Sturmian bounds for LiH₄⁶⁺ as a centred tetrahedron

Nucleus 1 (charge 3) is at the origin; nuclei 2–5 (charge 1) are 3 from the origin along (1,1,1), (1,−1,−1), (−1,1,−1) and (−1,−1,1). They are held fixed. An electron in ℝ³, at distances r₁, …, r₅ from them, has H = −½Δ − 3/r₁ − 1/r₂ − 1/r₃ − 1/r₄ − 1/r₅ in atomic units. We enclose its ground energy E.

Bounds are rounded outwards (lower ones down, upper ones up), and the ratios Mv/v up for E's lower bound and down for its upper one. Gaps and percentages of −E come from the printed bounds.

The point group Td makes the sites within {2–5} equivalent. The table gives the distances Rᵢⱼ, the potential of the other charges Zⱼ, and ⟨H⟩ (rounded up) in each nucleus's own 1s orbital. Distances, overlaps and matrices are shown rounded, but used unrounded.
site | to 1 | to 2 | to 3 | to 4 | to 5 | Σ Zⱼ/Rᵢⱼ | 1s energy
1 | 0 | 3 | 3 | 3 | 3 | 1.33 | −5.83
2 | 3 | 0 | 4.90 | 4.90 | 4.90 | 1.61 | −2.10
Site 1 gives E ≤ −5.83, and merging all 7 units of charge gives E ≥ −24.5.

In the inner product of −½Δ + k²/2, k/rᵢ = Σₙ Pᵢₙ/n, where Pᵢₙ projects on the n² Sturmians of shell n about site i (hydrogen orbitals, all with exponent k). So H ≥ −k²/2 exactly when K = Σ ZᵢPᵢₙ/n is at most k (Birman–Schwinger). Past shell N, replacing 1/n by 1/(N+1) raises K and gives a lower bound on E, while replacing it by 0 gives an upper bound. As Σₙ Pᵢₙ = 1, either leaves a finite matrix.

For N = 1, K ≤ 3.5 + ½Σ ZᵢPᵢ₁, and that sum's nonzero eigenvalues are those of Mᵢⱼ = S(Rᵢⱼ)Zⱼ, with the overlap S(R) = (1+kR)e^(−kR). For a positive v, the top one lies between the least and greatest (Mv)ᵢ/vᵢ (Collatz–Wielandt). At k = 5.1, S(3) = 3.7×10⁻⁶ and the rest are under 0.0005. With v = 1 the greatest ratio is 3.001. So K ≤ 3.5 + 3.001/2 ≤ 5.1, and E ≥ −13.005.
For the upper bound, K ≥ Σ ZᵢPᵢ₁. At k = 2.95, S(3) = 0.0014 and the rest are under 0.0005. With v = 1 on {1} alone the least ratio is 3.000. So K reaches 3.000 ≥ 2.95, and E ≤ −4.35125.

For N = 2, K ≤ 7/3 + Σ Zᵢ(2Pᵢ₁/3 + Pᵢ₂/6). The ground state is positive, hence symmetric, which leaves 5 functions: the 1s, the 2s and the 2p that points away from the centroid, each summed over equivalent sites and divided by the root of their number. With w = kR, overlaps along a bond are e^(−w) times −2w²/3 (1s, 2s), 1+w−2w²/3+w³/3 (2s, 2s), 2w(1+w)/3 (1s, facing 2p), w(1+w−w²)/3 (2s, facing 2p), 1+w−w³/3 (parallel 2pσ) and 1+w+w²/3 (2pπ). At k = 4.4, let G be the Gram matrix, and d be 4.4 − 7/3 divided by 2Zᵢ/3 or Zᵢ/6. Then G ≤ diag(d) proves K ≤ k.
G | 1s on 1 | 2s on 1 | 1s on 2–5 | 2s on 2–5 | 2p on 2–5 | d
1s on 1 | 1.000 | 0.000 | 5×10⁻⁵ | −0.0004 | −0.0005 | 31/30
2s on 1 | 0.000 | 1.000 | −0.0004 | 0.002 | 0.003 | 62/15
1s on 2–5 | 5×10⁻⁵ | −0.0004 | 1.000 | −4×10⁻⁷ | −3×10⁻⁷ | 3.1
2s on 2–5 | −0.0004 | 0.002 | −4×10⁻⁷ | 1.000 | 3×10⁻⁶ | 12.4
2p on 2–5 | −0.0005 | 0.003 | −3×10⁻⁷ | 3×10⁻⁶ | 1.000 | 12.4
diag(d) − G has the positive pivots 0.0333, 3.13, 2.10, 11.4 and 11.4, so E ≥ −9.68.

More shells, with k tuned, give these bounds in interval arithmetic. Only functions invariant under Td are needed, as the ground state is positive.
N | functions | tail 7/(N+1) | lower | upper | gap/(−E) | time
1 | 2 | 7/2 | −12.6 | −4.5 | 140% | 30 ms
2 | 5 | 7/3 | −9.39 | −4.50 | 84% | 20 ms
3 | 9 | 7/4 | −8.01 | −4.51 | 60% | 20 ms
4 | 16 | 7/5 | −7.23 | −4.57 | 46% | 20 ms
6 | 38 | 1 | −6.43 | −5.06 | 24% | 30 ms
8 | 74 | 7/9 | −6.14 | −5.43 | 12% | 40 ms
12 | 200 | 7/13 | −5.95 | −5.67 | 4.8% | 80 ms
16 | 422 | 7/17 | −5.89 | −5.75 | 2.4% | 0.2 s
20 | 766 | 1/3 | −5.864 | −5.788 | 1.3% | 1.0 s
From N = 12 to 20 the gap falls like N^−2.6. At N = 20 the printed upper bound still doesn't beat site 1's single orbital, −5.83. An uncertified Ritz calculation in 224 Gaussians gives −5.833.

A cut only misprices the weight beyond it. Here, uncertified, are the N = 20 trial state's weights ⟨Pᵢₙ⟩ in percent, the Gaussians' ⟨1/rᵢ⟩ = −∂E/∂Zᵢ, and the same derivative of the N = 2 lower bound.
site | n=1 | 2 | 3 | 4 | 5 | 6 | 7 | 8 | 9 | n>9 | ⟨1/rᵢ⟩ | at N=2
1 | 97.9 | 2.1 | <0.1 | <0.1 | <0.1 | <0.1 | <0.1 | <0.1 | <0.1 | <0.1 | 3.00 | 4.33
2 | <0.1 | <0.1 | 0.1 | 1.0 | 5.1 | 13.6 | 17.4 | 11.4 | 8.4 | 43.0 | 0.333 | 1.44
So ⟨−½Δ⟩ ≈ −5.833 + 3×3.00 + 4×0.333 ≈ 4.5. Cutting only some sites from 20 shells to 2 drops the lower bound from −5.864 to −9.389 for {2–5} (61% of −E) and −5.865 for {1} (0.017%).

Taking one nucleus away, with the others fixed, releases its repulsion less the rise in E:
removed | N | new E | repulsion lost | net energy released
1 | 16 | [−1.2097, −1.2048] | 4 | [−0.660, −0.578]
2 | 15 | [−5.55, −5.42] | [1.612, 1.613] | [1.16, 1.38]
Losing nucleus 2 provably releases most among these.